Quantum Max Cut on a graph with 7 vertices and 8 edges

On 7 qubits, hᵢⱼ = (1 − SWAPᵢⱼ)/2 projects on a singlet. Bound the top eigenvalue λ of Σ hᵢⱼ over the 8 edges 1–2, 2–3, 2–4, 3–4, 4–5, 4–7, 5–6, 6–7.

Bounds are rounded outwards (lower ones down, upper ones up). Percentages come from the printed bounds, and the share of λ that the matching achieves is rounded down.

Any state's score bounds λ from below. A maximum cut, {1,3,5,7} | {2,4,6}, misses 2–4, and scores 7/2 as a product state. Singlets on the matching 2–3, 4–7, 5–6 leave 1/4 on the other edges, and score 3 + 5/4 = 4.25.

From above, a star of d edges has Σh ≤ (d+1)/2, so the positive parts of 2⟨h⟩ − 1 form a fractional matching. Its dual, yᵢ + yⱼ ≥ 1 with y = 1 on {2,4,6} (0 elsewhere), gives λ ≤ (8 + 3)/2 = 5.5.

Squares of Hermitian operators are nonnegative, and expand by h² = h and {hᵢⱼ, hᵢₖ} = (hᵢⱼ + hᵢₖ − hⱼₖ)/2.
  (4 − 3h₁₂ − 2h₂₃ − h₂₄)² = 16 − 10.5h₁₂ − 8h₂₃ − 4.5h₂₄ − 3h₁₃ − 1.5h₁₄ − h₃₄, weight 27
  (6 − h₂₄ − 2h₃₄ − 3(h₄₅ + h₄₇))² = 36 − 7h₂₄ − 13h₃₄ − 18(h₄₅ + h₄₇) − h₂₃ − 1.5(h₂₅ + h₂₇) − 3(h₃₅ + h₃₇) − 4.5h₅₇, weight 16
  (3 − 2(h₅₆ + h₆₇))² = 9 − 6(h₅₆ + h₆₇) − 2h₅₇, weight 48
  (3 − 2(h₂₃ + h₂₄ + h₃₄))² = 9 − 6(h₂₃ + h₂₄ + h₃₄), weight 9
The weighted sum is ≥ 0, with constant 27×16 + 16×36 + 48×9 + 9×9 = 1521. Dropping non-edges, each coefficient of −h should reach 288:
  1–2: 27×10.5 = 283.5, short by 4.5
  2–3: 27×8 + 16×1 + 9×6 = 286, short by 2
  2–4: 27×4.5 + 16×7 + 9×6 = 287.5, short by 0.5
  3–4: 27×1 + 16×13 + 9×6 = 289
  4–5, 4–7: 16×18 = 288
  5–6, 6–7: 48×6 = 288
Since h ≤ 1, λ ≤ (1521 + 7)/288 < 5.3056.

Diagonalization certifies 5.09564 ≤ λ ≤ 5.09565. Measured from the lower end, the stars are 7.9% off and these squares 4.1%. At level k of a hierarchy, a semidefinite program finds the best sum of squares of degree-k polynomials in Paulis or swaps:
  Pauli level 1 (16 moments): λ ≤ 6.8751, 35% off
  swap level 1 (81 moments): λ ≤ 5.1200, 0.48% off
  Pauli level 2 (81 moments): λ ≤ 5.0969, 0.025% off
  swap level 2 (141 moments, 0.6 s): λ ≤ 5.09565, <0.001% off

Uncertified ⟨h⟩ at swap level 1 (in brackets, the top eigenstate), for one edge of each symmetry class: 0.87 (0.86) on 1–2, 0.55 (0.57) on 2–3, 0.32 (0.30) on 2–4, 0.49 (0.46) on 3–4, 0.70 (0.71) on 4–5, 0.75 (0.75) on 5–6.

Total spin 7/2 scores 0. For each lower total spin S, the top eigenvalue, and its bound from swap level 1 with ⟨hS²⟩ = S(S+1)⟨h⟩ imposed:
  S = 5/2, irrep [6,1], dimension 7 − 1 = 6: x/2 ≈ 2.657, where x⁴ − 11x³ + 38x² − 44x + 14 = 0; bound 2.657
  S = 3/2, irrep [5,2], dimension 21 − 7 = 14: 4.109; bound 4.172
  S = 1/2, irrep [4,3], dimension 35 − 21 = 14: 5.096; bound 5.111
Only S = 1/2 has a bound reaching λ.

By the printed squares alone, the matching achieves 4.25/5.3056 ≥ 80.1% of λ.